Quantum bond vibrations in a C₁₄H₈⁺ skeleton with one four-membered ring, one five-membered ring and two six-membered rings

In a Su–Schrieffer–Heeger model without Coulomb terms, 13 π electrons in all, each of spin ½, move on 14 carbon atoms, bonded along 1–2–3–4–5–6–7–8–1, 2–7, 4–14–13–12–11–5, 6–9–10–11. The one-electron matrix h has −t on each of the 17 bonds, and each t is the coordinate of its own untruncated oscillator, with the potential (t − 1)²/κ and the quantum ω. In units of an unstrained bond's hopping, κ = 1 and ω = 0.1. Enclose the ground energy E, counted from the free oscillators' zero-point energy.

Bounds are rounded outwards (lower ones down, upper ones up), and both terms of a bond's energy are rounded so as to lower it. The tables' gaps come from the printed numbers.

At t = 1, det(x + h) = x¹⁴ − 17x¹² + 108x¹⁰ − 2x⁹ − 324x⁸ + 18x⁷ + 476x⁶ − 52x⁵ − 316x⁴ + 50x³ + 72x² − 8x − 4. The occupied Hückel levels are −2.564, −2.080, −1.700, −1.301, −0.903, −0.677, −0.352, the last singly, which give −18.802. A Lewis structure that doubles 1–8, 2–3, 4–14, 5–11, 6–7, 9–10, at t = 2, gives E ≤ −6·3 = −18.

At any geometry the electrons' energy is at least −tr|X| − μ, with X = h − μ, and tr|X| ≤ tr(A + XA⁻¹X)/2 for every matrix A > 0. That is quadratic in the t's, so H lies above a set of softened harmonic oscillators. For μ = 0 and a diagonal A, each atom adds −A/2. A bond gains −ct², with c the mean of 1/A on its two atoms, and its ground energy is −c/(1 − κc) + (ω/2)(√(1 − κc) − 1).
A = 2.6, as in McClelland's bound, gives E ≥ −14·1.3 − 17(0.625 + 0.0108) = −29.0086. Better, take A = 2.4 on the eight atoms with two bonds and 2.8 on the six atoms with three bonds:
four bonds of type 2–2: c = 5/12, 1 − κc = 7/12, energy −0.7143 − 0.0119
eight bonds of type 2–3: c = 65/168, 1 − κc = 103/168, energy −0.6311 − 0.0109
five bonds of type 3–3: c = 5/14, 1 − κc = 9/14, energy −0.5556 − 0.01
So E ≥ −(8·2.4 + 6·2.8)/2 − 4·0.7262 − 8·0.642 − 5·0.5656 = −28.8688.

From above, relaxing the bonds to t = 1 + κp, with p the bond order, moves the levels to −3.92, −3.16, −2.72, −2.01, −1.47, −1.28, −0.67, at an elastic cost of 5.534. From the unrounded levels, that determinant gives E ≤ −24.258, and mixing in states with one phonon and one electron–hole pair gives E ≤ −24.338 (30 ms). The tables give upper minus lower bound relative to the upper bound's gain over Hückel, here 5.536. The choice A = |X|, with μ at the Fermi level, makes the inequality exact at one geometry, but here μ lies on the half-filled level, so |X| is singular. The first two rows are worked above, and the last bound is a separate certificate with a full matrix A.
A | E ≥ | gap
a number | −29.0086 | 84%
by number of bonds | −28.8688 | 82%
optimized (0.3 s) | −24.928 | 11%

The optimized A leaves frequencies of 0.07 to 0.81 times ω. Against the determinant it loses 0.670, 46% of that in the potential's minimum and 54% in zero-point energy, while the phonon admixture gains 0.080. Uncertified:
bonds | relaxed t | mean t in the lower bound
1–2 | 1.41 | 1.38
1–8 | 1.68 | 1.68
2–3 | 1.72 | 1.69
2–7 | 1.30 | 1.34
3–4 | 1.52 | 1.51
4–5 | 1.54 | 1.54
4–14 | 1.51 | 1.52
5–6 | 1.45 | 1.45
5–11 | 1.55 | 1.52
6–7 | 1.68 | 1.64
6–9 | 1.40 | 1.41
7–8 | 1.42 | 1.40
9–10 | 1.85 | 1.81
10–11 | 1.36 | 1.38
11–12 | 1.67 | 1.65
12–13 | 1.57 | 1.58
13–14 | 1.75 | 1.72

one change | range of relaxed t | E ≥, optimized A | E ≤ | gap
ω = 0.03 | as above | −24.669 | −24.283 | 7.0%
ω = 0.3 | as above | −25.612 | −24.472 | 20%
ω = 0.5 | as above | −26.224 | −24.584 | 28%
ω = 1 | as above | −27.586 | −24.805 | 46%
κ = 0.1 | 1.04 to 1.08 | −19.459 | −19.353 | 19%
κ = 0.2 | 1.07 to 1.16 | −20.071 | −19.904 | 15%
κ = 0.3 | 1.10 to 1.24 | −20.678 | −20.456 | 13%
κ = 1.2 | 1.34 to 2.04 | −26.159 | −25.457 | 11%
κ = 1.5 | 1.39 to 2.33 | −28.019 | −27.144 | 10%